The mixture A₅B₂C₂ in a two-dimensional trap, with Gaussian forces

Five bosons A of mass 2, two bosons B of mass 3 and two bosons C of mass 4 move in ℝ², each with p²/2m + ½mx² (ħ = ω = 1). A pair at distance r has V = 0 for AA, V = −0.5 exp(−r²) for AB, V = −1.5 exp(−r²) for AC, V = exp(−r²) for BB, V = 2 exp(−r²) for BC and V = 0.5 exp(−r²) for CC. E is the ground-state energy.

Bounds, including those on the pairs' levels, are rounded outwards (lower ones down, upper ones up). The gap and percentages come from the printed numbers.

The total mass is 10 + 6 + 8 = 24. Post's identity makes H − 1 a sum of pair terms ½wp² + ½kr² + V, with k = mm′/24 and w = (m + m′)²/(24mm′). Bazley's projection certifies their levels.
pair | number | k | w | √(wk) | first order | level ≥
AA | 10 | 1/6 | 1/6 | 0.16667 | 0.1667 + 0 | 0.1666
AB | 10 | 1/4 | 25/144 | 0.2083 | 0.2083 − 0.2727 | −0.0985
AC | 10 | 1/3 | 3/16 | 0.2500 | 0.2500 − 0.8571 | −0.7933
BB | 1 | 3/8 | 1/6 | 0.2500 | 0.2500 + 0.6000 | 0.6911
BC | 4 | 1/2 | 49/288 | 0.2917 | 0.2917 + 1.2632 | 1.0378
CC | 1 | 2/3 | 1/6 | 0.3333 | 0.3333 + 0.3333 | 0.6436
So E ≥ 1 + 10 × 0.1666 − 10 × 0.0985 − 10 × 0.7933 + 0.6911 + 4 × 1.0378 + 0.6436 = −0.7661.

The internal kinetic energy of A₅, B₂ and C₂ can be reshared, since any normalized mix of pᵢ − P/N, pⱼ − P′/N′ and two species' relative momentum is conjugate to r, with P and P′ their total momenta. A share s from N bosons of total mass M gives like pairs w = 4s/M, and n unlike pairs √w = Σ√(s(N − 1)²/Mn) + √((M + M′)²/24MM′n). A gives 0.144 (was 5/12) to AA, 0.231 (was 1/4) to AB and 0.625 (was 1/3) to AC; B gives 0.751 (was 5/12) to AB, 0.087 (was 1/4) to BB and 0.162 (was 1/3) to BC; C gives 0.907 (was 5/12) to AC, 0.072 (was 1/4) to BC and 0.021 (was 1/3) to CC (1.2 s to optimize).
pair | w, rounded down | √(wk) | first order | level ≥
AA | 0.144 × 2/5 ≥ 0.057600 | 0.09798 | 0.0980 + 0 | 0.0979
AB | [√(0.231 × 4/25) + √(0.751 × 1/60) + √(4/225)]² ≥ 0.19137 | 0.2187 | 0.2187 − 0.2667 | −0.0814
AC | [√(0.625 × 4/25) + √(0.907 × 1/80) + √(27/1600)]² ≥ 0.30537 | 0.3190 | 0.3190 − 0.7664 | −0.6266
BB | 0.087 × 2/3 ≥ 0.058000 | 0.1475 | 0.1475 + 0.7177 | 0.6234
BC | [√(0.162 × 1/24) + √(0.072 × 1/32) + √(49/1152)]² ≥ 0.11278 | 0.2375 | 0.2375 + 1.3560 | 0.9931
CC | 0.021 × 1/2 ≥ 0.010500 | 0.08367 | 0.0837 + 0.4442 | 0.4988
Now E ≥ 1 + 10 × 0.0979 − 10 × 0.0814 − 10 × 0.6266 + 0.6234 + 4 × 0.9931 + 0.4988 = −0.0064.

From above take exp(−½Σar²), with a = 0.2 for AA, 0.32 for AB, 0.81 for AC, 0.15 for BB, −0.034 for BC and 0.75 for CC. A pair has ⟨r²⟩ = R and ⟨exp(−r²)⟩ = (1 + R)^(−1), where R is its resistance in a network of conductances a. Modes within A have stiffness 5 × 0.2 + 2 × 0.32 + 2 × 0.81 = 3.26, within B have stiffness 5 × 0.32 + 2 × 0.15 − 2 × 0.034 = 1.832 and within C have stiffness 5 × 0.81 − 2 × 0.034 + 2 × 0.75 = 5.482. Energies are rounded up.
pair | R | (1/2)a(1/m + 1/m′) | (1/2)kR | ⟨V⟩ | all such pairs
AA | 2/3.26 ≈ 0.6135 | 0.1000 | 0.0512 | 0 | 1.5120
AB | (4/5)/3.26 + (1/2)/1.832 + 1/3.062 ≈ 0.8449 | 0.1334 | 0.1057 | −0.2710 | −0.3190
AC | (4/5)/3.26 + (1/2)/5.482 + 1/7.958 ≈ 0.46227 | 0.3038 | 0.0771 | −1.0258 | −6.4490
BB | 2/1.832 ≈ 1.0917 | 0.0500 | 0.2047 | 0.4781 | 0.7328
BC | (1/2)/1.832 + (1/2)/5.482 + 1/2.1578 ≈ 0.8276 | −0.0099 | 0.2069 | 1.0944 | 5.1656
CC | 2/5.482 ≈ 0.36483 | 0.1875 | 0.1217 | 0.3664 | 0.6756
With the centre of mass, E ≤ 2.3180.

So −0.0064 ≤ E ≤ 2.3180. The gap 2.3244 is 13% of the trial state's Σ|⟨V⟩| = 18.2, and resharing closed 25% of Post's. Gaussians of the unrounded widths overshoot the reshared levels by totals of 0.0024 for AA, 0.2934 for AB, 0.0820 for AC, 0.0860 for BB, 1.5054 for BC and 0.0037 for CC, leaving 0.3515 for the trial state's extra kinetic energy and rounding. Attraction wins, as E is below the free 9. Without the trap this state has internal energy −2.176 or less, so some of the atoms bind by themselves.

Changing only AB gives:
V for AB | A's share to AB | Post | reshared | upper
0.5 exp(−r²) | 0.037 | 4.555 | 5.552 | 6.946
−0.25 exp(−r²) | 0.167 | 0.843 | 1.596 | 3.623
−exp(−r²) | 0.343 | −4.292 | −3.390 | −0.599